24 free fermions in a polyomino of 16 squares

· · A · · · · ·
· · B · · · · ·
· · C D · E · ·
F G H · I J K L
· · M N O · · ·
· · P · · · · ·

A to P are unit squares. Spinless fermions fill the lowest 24 levels λₙ of the continuum −∇² in their union, which has hard walls. Bound each level and the total energy. Which level is sin πx sin πy?

Bounds are rounded outwards (lower ones down, upper ones up). Gaps and percentages come from the printed bounds.

With area 16, the Li–Yau bound on the sum is 2π×24²/16 ≥ 226.1. Cutting the region into rectangles, and freeing each side that isn't entirely wall, lowers every level. A rectangle's levels are π² times the sum of (half-waves/length)² along x and y:

piece | size | hard on | levels/π²
AB | 1×2 | left, right, top | 1 + (1/4)² = 17/16; 1 + (3/4)² = 25/16; too high: 1 + (5/4)² = 41/16
C | 1×1 | left | (1/2)² + 0 = 1/4; (1/2)² + 1 = 5/4; (3/2)² + 0 = 9/4; too high: (3/2)² + 1 = 13/4
D | 1×1 | right, bottom, top | (1/2)² + 1 = 5/4; too high: (3/2)² + 1 = 13/4
E | 1×1 | left, right, top | 1 + (1/2)² = 5/4; too high: 1 + (3/2)² = 13/4
FG | 2×1 | left, bottom, top | (1/4)² + 1 = 17/16; (3/4)² + 1 = 25/16; too high: (5/4)² + 1 = 41/16
H | 1×1 | right | (1/2)² + 0 = 1/4; (1/2)² + 1 = 5/4; (3/2)² + 0 = 9/4; too high: (3/2)² + 1 = 13/4
I | 1×1 | left, top | (1/2)² + (1/2)² = 1/2; too high: (1/2)² + (3/2)² = 5/2
J | 1×1 | bottom | 0 + (1/2)² = 1/4; 1 + (1/2)² = 5/4; 0 + (3/2)² = 9/4; too high: 1 + (3/2)² = 13/4
KL | 2×1 | right, bottom, top | (1/4)² + 1 = 17/16; (3/4)² + 1 = 25/16; too high: (5/4)² + 1 = 41/16
MP | 1×2 | left, bottom | (1/2)² + (1/4)² = 5/16; (1/2)² + (3/4)² = 13/16; (1/2)² + (5/4)² = 29/16; too high: (3/2)² + (1/4)² = 37/16
N | 1×1 | bottom, top | 0 + 1 = 1; 1 + 1 = 2; too high: 0 + 2² = 4
O | 1×1 | right, bottom | (1/2)² + (1/2)² = 1/2; too high: (1/2)² + (3/2)² = 5/2

Hard partitions raise every level:

piece | size | levels/π²
ABCHMP | 1×6 | 1 + (1/6)² = 37/36; 1 + (1/3)² = 10/9; 1 + (1/2)² = 5/4; 1 + (2/3)² = 13/9; 1 + (5/6)² = 61/36; 1 + 1 = 2; 1 + (7/6)² = 85/36; 1 + (4/3)² = 25/9; 1 + (3/2)² = 13/4; 1 + (5/3)² = 34/9; too high: 2² + (1/6)² = 145/36
D, E | 1×1 | 1 + 1 = 2; too high: 1 + 2² = 5
FG, NO | 2×1 | (1/2)² + 1 = 5/4; 1 + 1 = 2; (3/2)² + 1 = 13/4; too high: (1/2)² + 2² = 17/4
IJKL | 4×1 | (1/4)² + 1 = 17/16; (1/2)² + 1 = 5/4; (3/4)² + 1 = 25/16; 1 + 1 = 2; (5/4)² + 1 = 41/16; (3/2)² + 1 = 13/4; too high: (1/4)² + 2² = 65/16

Crouzeix–Raviart levels μₙ on triangles of diameter at most h give 1/λₙ ≤ 1/μₙ + (0.1893h)² (Liu). This proves λ₂₇ ≥ 32.7, which lets the Lehmann–Goerisch method turn 26 piecewise polynomial Ritz functions into lower bounds. Level by level, there are four lower bounds and two upper ones:

n | ≥ cut | ≥ enclosing 8×6 box | ≥ Liu | ≥ Lehmann | ≤ Ritz | ≤ partitioned
1 | 2.46 | 0.42 | 6.79 | 6.9597 | 6.9598 | 10.15
2 | 2.46 | 0.89 | 7.40 | 7.5824 | 7.5825 | 10.49
3 | 2.46 | 1.25 | 8.06 | 8.2356 | 8.2358 | 10.97
4 | 3.08 | 1.66 | 9.23 | 9.4099 | 9.4101 | 12.34
5 | 4.93 | 1.71 | 9.87 | 10.0449 | 10.0451 | 12.34
6 | 4.93 | 2.48 | 11.60 | 11.7416 | 11.7418 | 12.34
7 | 8.01 | 2.62 | 11.73 | 11.8641 | 11.8642 | 12.34
8 | 9.86 | 2.74 | 12.42 | 12.5874 | 12.5875 | 14.26
9 | 10.48 | 3.08 | 13.03 | 13.2279 | 13.2280 | 15.43
10 | 10.48 | 3.56 | 14.94 | 15.2106 | 15.2108 | 16.73
11 | 10.48 | 3.85 | 15.80 | 16.0660 | 16.0661 | 19.74
12 | 12.33 | 4.12 | 15.82 | 16.0751 | 16.0752 | 19.74
13 | 12.33 | 4.54 | 16.46 | 16.7789 | 16.7790 | 19.74
14 | 12.33 | 4.93 | 17.08 | 17.3842 | 17.3843 | 19.74
15 | 12.33 | 4.95 | 18.68 | 19.0384 | 19.0386 | 19.74
16 | 12.33 | 5.00 | 19.35 | 19.7392 | 19.7393 | 19.74
17 | 15.42 | 5.77 | 21.37 | 21.9161 | 21.9164 | 23.31
18 | 15.42 | 5.82 | 22.98 | 23.5690 | 23.5696 | 25.30
19 | 15.42 | 6.32 | 24.06 | 24.7088 | 24.7095 | 27.42
20 | 17.88 | 6.64 | 24.64 | 25.3004 | 25.3012 | 32.08
21 | 19.73 | 6.85 | 26.36 | 27.0823 | 27.0842 | 32.08
22 | 22.20 | 7.00 | 27.80 | 28.5897 | 28.5920 | 32.08
23 | 22.20 | 7.47 | 28.38 | 29.2660 | 29.2684 | 32.08
24 | 22.20 | 7.83 | 28.90 | 29.8220 | 29.8251 | 37.29

Below, bracketing sums the cut and partitioned columns, and the finer Liu row and the last row sum theirs. The other rows are separate runs. Rows with a polynomial degree use Lehmann–Goerisch and Ritz, on meshes that are plain or graded towards the re-entrant corners. Liu's totals are compared with the last upper bound.

method | size | total ≥ | total ≤ | gap/upper | time
bracketing | 12 and 6 pieces | 281 | 488 | 42% | –
Liu, h = 0.50 | 350 edges | 316.3 | – | 25% | 70 ms
Liu, h = 0.13 | 6008 edges | 412.7 | – | 2.3% | 0.9 s
degree 2 | 95 functions | no bound, as Ritz value 26 is 40.55 | 484.7 | – | 10 ms
degree 3 | 238 functions | no bound, as Ritz value 26 is 33.00 | 426.9 | – | 20 ms
degree 3, graded | 1258 functions | 395 | 424 | 6.8% | 0.2 s
degree 5, graded | 6516 functions | 422.200 | 422.215 | 0.0036% | 0.8 s

The function sin πx sin πy vanishes on every grid line, so 2π² = 19.739… is an exact level. Only the enclosure of λ₁₆ contains it, so it is that level, and simple. It has 16 nodal domains, which is all that Courant's theorem allows.